Proving the ground-state spin of a seven-site cluster with eight bonds as the repulsion varies

The seven sites have one orbital each, and the eight bonds are 1–2–3–4–5–6, 1–6, 1–7 and 2–6. The Hamiltonian is H = −t Σ hᵢⱼ + U Σ nᵢ↑nᵢ↓, where hᵢⱼ = Σσ (c†ᵢσ cⱼσ + h.c.) hops along a bond. Here t = 1, so energies are in units of t.

E(S) is the finite model's lowest energy with six electrons and total spin S. Which spin is lowest at each point of 0.5 ≤ U ≤ 2?

Lower bounds are rounded down, intervals where the spin is proved are rounded inwards, and those that contain a crossing outwards. Percentages come from the printed intervals.

The one-electron levels are −2.521, −1.284, −0.618, −0.272, 1.231, 1.618 and 1.846, so six free electrons close a shell below a gap of 0.346. Values on a grid prove nothing in between, but each E is a minimum of functions linear in U, and so is concave. It therefore lies above the chord through any two lower bounds, between their points, and below the straight line ⟨H(U)⟩ of any one trial state, whose slope is that state's number of doubly occupied sites. The lower bounds below come from verified Cholesky factorizations (the numbers of multiplets are 490 for S = 0 and 588 for S = 1; 0.7 s in all), and the lines from the lowest state at each point, rounded upwards.

U | E(0) ≥ | line above E(0) | E(1) ≥ | line above E(1) | other spins ≥
0.5 | −8.1626 | −8.8153 + 1.3057U | −7.9708 | −8.4768 + 1.0123U | −5.6727
1.2 | −7.3116 | −8.6603 + 1.124U | −7.3079 | −8.3663 + 0.8821U | −5.2835
1.22 | −7.2892 | −8.6539 + 1.1187U | −7.2903 | −8.3619 + 0.8784U | −5.2732
1.5 | −7.0018 | −8.2538 + 0.8348U | −7.0515 | −8.2926 + 0.8275U | −5.1338
2 | −6.6089 | −8.086 + 0.7387U | −6.6600 | −8.139 + 0.7396U | −4.9062

The lines above E(0) from U = 0.5 and 1.2 meet at U ≈ 0.853, at a height of −7.7015. The nearest rival chord, under E(1), is at −7.6365 there and clears both ends too, so S = 0 on that whole interval. Between U = 1.2 and 1.22, the chord under E(1) minus the line −8.6603 + 1.124U above E(0) goes from 0.0036 to −0.00128, which gives S = 0 from 1.2 up to 1.214. Between U = 1.22 and 1.2, the chord under E(0) minus the line −8.3619 + 0.8784U above E(1) goes from 0.001052 to −0.00378, which gives S = 1 from 1.22 down to 1.2157. The points were chosen one at a time, each near the middle of a long stretch that was still open. Using every interval's chords and the lines from its two ends, they decide this much:

point added | proved | share of the range left open
0.5 and 2 | S = 0 on (0.5, 0.94); S = 1 on (1.83, 2) | 59%
1.5 | S = 0 on (0.5, 0.99); S = 1 on (1.36, 2) | 25%
1.2 | S = 0 on (0.5, 1.213); S = 1 on (1.226, 2) | 0.87%
1.22 | S = 0 on (0.5, 1.2149); S = 1 on (1.2157, 2) | 0.053%

The singlet and the triplet cross somewhere in 1.2149 ≤ U ≤ 1.2157. At U = 1.22 their lines' slopes are 1.1187 and 0.8784, so raising U favours the triplet.